Vibrational levels v = 0 to 7 of ⁶⁴Zn³⁴S

The ¹Σ⁺ state of ⁶⁴Zn³⁴S, not rotating, is modelled in cm⁻¹ on the whole line by

H = −1.946 d²/dx² + V, V = 24630y² + 400y³ − 400y⁵ + 500y⁶, y = 1 − e⁻ˣ < 1.

Here x = 1.6(r − 2.075) for a bond length r in Å, and the reduced mass 22.182 u gives the kinetic coefficient K = 1.946. V was fitted to CCSD(T)/def2-TZVPP energies from 1.87 to 2.41 Å (rms error 0.4 cm⁻¹ about its unrounded minimum) and made to keep a single well outside that range; the rounded numbers define H.

Enclose the eigenvalues E₀ < … < E₇. Could a single Morse curve have these 8 levels? All claims are about this model, not about experiment.

Bounds, including derived ones and any figure marked "at least", are rounded outwards (lower ones down, upper ones up). Unless stated otherwise, widths and differences come from the printed numbers.

A lower bound on E₇ from a trial function needs one on E₈ first. The Morse curve M = 24600(y + 0.0008)² − 4 lies under V, since V − M ≈ 3.984 − 39.36y + 30y² + 400y³ − 400y⁵ + 500y⁶ is never negative for y ≤ 1 (Sturm's theorem). Its levels, 437.9417(v + ½) − 1.946(v + ½)² − 4, are lower bounds by the min–max principle: E₀ ≥ 214.4, E₁ ≥ 648.5, E₂ ≥ 1078.6, E₃ ≥ 1504.9, E₄ ≥ 1927.3, E₅ ≥ 2345.8, E₆ ≥ 2760.4, E₇ ≥ 3171.0 and E₈ ≥ 3577.9.

As trial functions take φ_v = exp(−(112.11 − v)x − 112.55e⁻ˣ) L_v^(224.22 − 2v)(225.1e⁻ˣ), with L a Laguerre polynomial. They are the eigenfunctions of a Morse curve close to 24651(y + 0.000533)², and their mean energies ε and variances σ² are rational. Kato's inequalities, ε − σ²/(β − ε) ≤ E_v ≤ ε + σ²/(ε − α) for E_(v−1) ≤ α < ε < β ≤ E_(v+1), pass each level's best bound so far to its neighbour. Going down, the first step is 3177.13073 − 12.229/(3577.9 − 3177.13073) for E₇. Going up from E₀ ≤ 218.4557, the first step is 652.51323 + 4.6016/434.05753 for E₁.

v | ε | σ² | lower | upper
0 | 218.45569 | 2.064 | 218.4509 | 218.4557
1 | 652.51323 | 4.6016 | 652.5025 | 652.5239
2 | 1082.77402 | 4.7481 | 1082.7628 | 1082.7851
3 | 1509.23821 | 3.938 | 1509.2288 | 1509.2475
4 | 1931.90589 | 3.371 | 1931.8978 | 1931.9139
5 | 2350.77718 | 4.042 | 2350.7674 | 2350.7869
6 | 2765.85211 | 6.7710 | 2765.8356 | 2765.8685
7 | 3177.13073 | 12.229 | 3177.1002 | 3177.1605

Lehmann's method uses all functions at once: if (H − λ)(H − 3577.9) is negative on a j-dimensional space, at least j levels lie between λ and 3577.9, and as at most 8 lie below that, E_(8−j) > λ. Take exp(−(105.11 + k)x − 112.55e⁻ˣ) for k = 0, …, N − 1, which span φ₀ to φ₇ at N = 8. With Ritz values from above, the widths for some of the levels, in parts per million of the fundamental (434.1 cm⁻¹), are as follows. The first row is the table above, and the others are taken before rounding. Only the first row's time includes optimizing the exponents.

functions | E₀ | E₁ | E₃ | E₅ | E₆ | E₇ | time
one each | 11 | 49 | 43 | 45 | 76 | 140 | 800 ms
N = 8 | <0.001 | <0.001 | 0.030 | 5.8 | 12 | 53 | 8 ms
N = 12 | <0.001 | <0.001 | <0.001 | <0.001 | 0.0024 | 0.0094 | 20 ms
N = 16 | <0.001 | <0.001 | <0.001 | <0.001 | <0.001 | <0.001 | 20 ms

For v = 2, 3 and 4, ε is provably below E_v (by up to 0.0011), so the mean alone would have been a false upper bound. The best of these enclosures for ⁶⁴Zn³⁴S, rounded outwards, are:

v | E_v | E_v − 2E_(v−1) + E_(v−2)
0 | [218.45106, 218.45107] | –
1 | [652.51218, 652.51219] | –
2 | [1082.77482, 1082.77483] | [−3.79850, −3.79846]
3 | [1509.23935, 1509.23936] | [−3.79813, −3.79809]
4 | [1931.90609, 1931.90610] | [−3.79781, −3.79777]
5 | [2350.77531, 2350.77532] | [−3.79754, −3.79750]
6 | [2765.84724, 2765.84725] | [−3.79731, −3.79727]
7 | [3177.12203, 3177.12204] | [−3.79716, −3.79712]

A Morse spectrum has equal second differences, so these levels are not one. Extrapolating it from the lowest three gives 21E₂ − 35E₁ + 15E₀ for v = 7. That lies in [3177.11047, 3177.11118], and is too low by at least 0.010 cm⁻¹.

Gaps and ratios use the printed bounds unless stated. Intermediate decimals and uncertified values are each rounded from full precision.